Barta bounds for the 3dδ level of ArH¹⁸⁺ at R = 0.3

An electron in ℝ³ has H = −½Δ − 18/r_A − 1/r_B in atomic units, with A and B fixed 0.3 apart. With ξ = (r_A+r_B)/0.3 and η = (r_B−r_A)/0.3, 3dδ is ρ²e^(2iφ)f(ξ)g(η), in cylindrical ρ and φ, where f has no node and g has no node. We enclose its energy E without any integral.

Bounds are rounded outwards (lower ones down, upper ones up). Gaps come from the printed bounds.

The atomic ψ = ρ²e^(2iφ)exp(−6r_A) has Hψ/ψ = −18 − 1/r_B, which has no floor. With both cusps, ρ²e^(2iφ)exp(−6r_A − (1/3)r_B) has Hψ/ψ = −325/18 − 2cos θ, where AB subtends θ at the electron, so −361/18 ≤ E ≤ −289/18.

For E = −(200/9)p², 2r_Ar_B(H−E) acts on fg as the sum of
X = −(ξ²−1)∂² − 6ξ∂ + p²(ξ²−1) − 5.7ξ and Y = −(1−η²)∂² + 6η∂ + p²(1−η²) − 5.1η.
X's lowest eigenvalue α and Y's lowest β grow with p and cancel at 3dδ, so α + β ≥ 0 at some p proves E ≥ −(200/9)p². By Barta's inequality they lie within the ranges of Xf/f and Yg/g for positive trial functions.

From below, take p = 0.955, t = (ξ−1)/(ξ+1) in [0,1), and f = (ξ+1)^(−0.01) e^(−0.955ξ). Then Xf/f has the term (1.91×2.99 − 5.7)ξ ≥ 0.0109, and the rest is 0.049 + 0.020t, which runs from 0.049 at t = 0 to 0.069 at 1. Adding the ξ term's 0.0109, α ≥ 0.06.
Put g = exp(∫v dη) with v = 0.85. Then Yg/g = 0.912 − 5.1η − 0.912η² − (1−η²)(0.723) + 6η(0.85)
= 0.190 − 0.190η²,
whose turning and end values are 0.000 at η = −1, 0.190 at 0 and 0.000 at 1. So β ≥ 0.00, α + β ≥ 0.06, and E ≥ −(200/9)(0.955)² ≥ −20.27. Here and below, coefficients are shown rounded, but each step and value uses the exact ones.

From above, take p = 0.939, and f = (ξ+1)^(0.03) e^(−0.939ξ). Then Xf/f has the term (1.878×3.03 − 5.7)ξ ≤ −0.00966, and the rest is −0.1463 − 0.0609t, which runs from −0.1463 at t = 0 to −0.2072 at 1. Adding the ξ term's −0.00966, α ≤ −0.156.
Put g = exp(∫v dη) with v = 0.86. Then Yg/g = 0.8817 − 5.1η − 0.8817η² − (1−η²)(0.7396) + 6η(0.86)
= 0.1421 + 0.06η − 0.1421η²,
whose turning and end values are −0.0600 at η = −1, 0.1485 at 0.21 and 0.0600 at 1. So β ≤ 0.149, α + β ≤ −0.007, and E ≤ −(200/9)(0.939)² ≤ −19.59.

At p = 0.955, β's floor 0.00 becomes −5.10 without the coefficient 0.85.

Tuning p and the polynomials in the two exponents, of the listed degrees in t and η, gives these bounds on E. It starts from a fit to the finite-difference results below. The slack is how far the floors lie under α and β at the true p.
degrees | lower | upper | gap/(−E) | slack under α, β | time
0, 0 | −40.8 | −10.3 | 154% | 0.02, 5 | 2 ms
0, 1 | −20.06 | −19.64 | 2.1% | 0.02, 0.1 | 20 ms
1, 2 | −19.760 | −19.738 | 0.11% | 0.0001, 0.005 | 50 ms
1, 3 | −19.7495 | −19.7441 | 0.027% | 0.0001, 0.0006 | 50 ms
2, 4 | −19.748029 | −19.747940 | 0.00045% | <10⁻⁶, 2×10⁻⁵ | 60 ms
3, 6 | −19.7479774 | −19.7479772 | 1.0×10⁻⁶% | <10⁻⁶, <10⁻⁶ | 70 ms

Finite differences, uncertified, give E ≈ −19.7480 and α = −β ≈ −0.1363.